SU(4) electrons at fillings 1/3, 2/3 and 4/3 of the n = 2 Landau level, with Rytova–Keldysh screening

Electrons with four degenerate flavours on the infinite plane are confined to the n = 2 Landau level, with ν particles per flux quantum. Lengths are in magnetic lengths ℓ, and energies in e²/ℓ. The sheet is polarizable, with screening length 6. The pair potential is v(r) = ∫₀^∞ exp(−z) dz/√(r² + 36z²), with transform v̂(k) = 2π/(k(1 + 6k)). The level's form factor is F = 1 − x + (1/8)x², with x = k². We bound ε, the least interaction energy per particle less the uniform mean field, over all flavour states, in this projected model.

Bounds are rounded outwards: lower ones and their terms down, and upper ones (the trial states' energies) up. Gaps and percentages come from the printed numbers.

The guiding centres Rⱼ have a structure factor s = ⟨|Σⱼ exp(ik·Rⱼ)|²⟩/N ≥ 0, averaged over angles and without the mean density's peak. Write x = k² and [f] = ∫s f exp(−x/2) dx. A particle has on average aₘ = 2ν − 2(−1)ᵐ + [Lₘ] ≥ 0 partners of relative angular momentum m, with Laguerre's Lₘ(x). Swapping a pair's flavours gives −(−1)ᵐ, so the SU(4) generators' structure factor, also nonnegative, has moments [Lₘ]′ = 15/2 − (5/4)aₘ for even m and −15/2 + (3/4)aₘ for odd m. With U = (1 − x + (1/8)x²)² v̂/(4π), ε = ε₀ + [U]/2, where ε₀ = −½∫U exp(−x/2) dx = −0.120522, rounded down. Since s ≥ 0, any W ≤ U has [W] ≤ [U], and any Y ≥ 0 has [Y] ≥ 0. A certificate is a W whose moment the constraints bound from below. Interval arithmetic proves each inequality for all x > 0.

ν = 1/3.
W = 0.0045475L₀ + 0.00236L₂ + 0.00132L₃ + 0.00319L₄ + 0.00086L₅ = 0.0122775 − 0.02574x + 0.03406x²/2 − 0.02268x³/6 + 0.00749x⁴/24 − 0.00086x⁵/120 ≤ U
Y = 0.00001L₀ ≥ 0

x | 0.5 | 1.2 | 2.5 | 4 | 6.2 | 9.5 | 14.3
U | 0.03807 | 0.00002 | 0.01558 | 0.01923 | 0.00197 | 0.06437 | 0.8391
W | 0.00321 | 0.00001 | 0.00679 | 0.01243 | 0.00193 | 0.05122 | 0.8378
Y | 0.00001 | 0.00001 | 0.00001 | 0.00001 | 0.00001 | 0.00001 | 0.00001

So [W] − [Y]′ = 0.01576 − 0.024555ν + 0.00456a₀ + 0.00236a₂ + 0.00132a₃ + 0.00319a₄ + 0.00086a₅, and ε ≥ −0.12053 + 0.00378 = −0.11675.

ν = 2/3.
W = 0.00221L₀ + 0.00141L₂ + 0.00211L₄ + 0.00033L₅ = 0.00606 − 0.01291x + 0.01737x²/2 − 0.01174x³/6 + 0.00376x⁴/24 − 0.00033x⁵/120 ≤ U

x | 0.5 | 1.2 | 2.5 | 4 | 7.2 | 10 | 19.9
U | 0.03807 | 0.00002 | 0.01558 | 0.01923 | 0.00085 | 0.09697 | 3.780
W | 0.00154 | 0.00001 | 0.00334 | 0.00544 | 0.00083 | 0.08046 | 3.756

So [W] = 0.0108 − 0.01212ν + 0.00221a₀ + 0.00141a₂ + 0.00211a₄ + 0.00033a₅, and ε ≥ −0.120522 + 0.001360 = −0.119162.

ν = 4/3. No short certificate was found that gains much.

Upper bounds come from Hartree–Fock states with full flavours and one partly filled. Uniform occupation f of a flavour gives its particles fε₀.

State | ν = 1/3 | ν = 2/3 | ν = 4/3
uniform occupation | −0.0401 | −0.08034 | −0.10043
stripes | −0.1067 (period 6.3) | −0.11363 (period 6.3) | −0.11707 (period 6.3)
triangular Wigner crystal | −0.1071 | −0.11381 (of holes) | −0.11716
triangular crystal of 2-particle bubbles | −0.1104 | −0.11549 (of holes) | −0.11800
triangular crystal of 3-particle bubbles | −0.1090 | −0.11476 (of holes) | −0.11764
triangular crystal of 4-particle bubbles | −0.1035 | −0.11201 (of holes) | −0.11626

Optimized lower bounds follow, first from the pair constraints up to a given m, and last with one group of them left out.

Constraints | ν = 1/3 | ν = 2/3 | ν = 4/3 | Time
s ≥ 0 alone | −0.1206 | −0.12053 | −0.12053 | –
m ≤ 1 | −0.1206 | −0.12053 | −0.12053 | 0.2 s
m ≤ 3 | −0.1206 | −0.12053 | −0.12053 | 0.1 s
m ≤ 5 | −0.1167 | −0.11916 | −0.12053 | 0.1 s
m ≤ 7 | −0.1164 | −0.11916 | −0.12053 | 0.1 s
m ≤ 11 | −0.1164 | −0.11915 | −0.12053 | 0.2 s
m ≤ 15 | −0.1164 | −0.11915 | −0.12053 | 0.3 s
m ≤ 19 | −0.1164 | −0.11915 | −0.12053 | 0.3 s
m ≤ 18 without aₘ ≥ 0 | −0.1206 | −0.12053 | −0.12053 | –
m ≤ 19 without the flavour channel | −0.1164 | −0.11915 | −0.12053 | –

With gaps relative to the best trial energy:
At ν = 1/3, −0.1164 ≤ ε ≤ −0.1104 (5.4%); at maximal polarization, the pair constraints of the one partly filled flavour give ε ≥ −0.1163.
At ν = 2/3, −0.11915 ≤ ε ≤ −0.11549 (3.2%); at maximal polarization, the pair constraints of the one partly filled flavour give ε ≥ −0.11840.
At ν = 4/3, −0.12053 ≤ ε ≤ −0.11800 (2.1%); at maximal polarization, the pair constraints of the one partly filled flavour give ε ≥ −0.11946.

The first amplitudes at the relaxations' optima are uncertified, and 0 means under 0.0005. They're left out for ν = 4/3.

m | 0 | 1 | 2 | 3 | 4 | 5 | 6 | 7
pseudopotential Vₘ | 0.217 | 0.194 | 0.184 | 0.173 | 0.165 | 0.154 | 0.145 | 0.138
ν = 1/3: aₘ with pair constraints | 0 | 1.28 | 0 | 0 | 0 | 0 | 0 | 0
in the best trial state | 0 | 1.04 | 0 | 0.38 | 0 | 1.08 | 0 | 1.63
ν = 2/3: aₘ with pair constraints | 0 | 2.75 | 0 | 1.96 | 0 | 0 | 3.58 | 2.06
in the best trial state | 0 | 2.52 | 0 | 2.19 | 0 | 2.54 | 0 | 2.81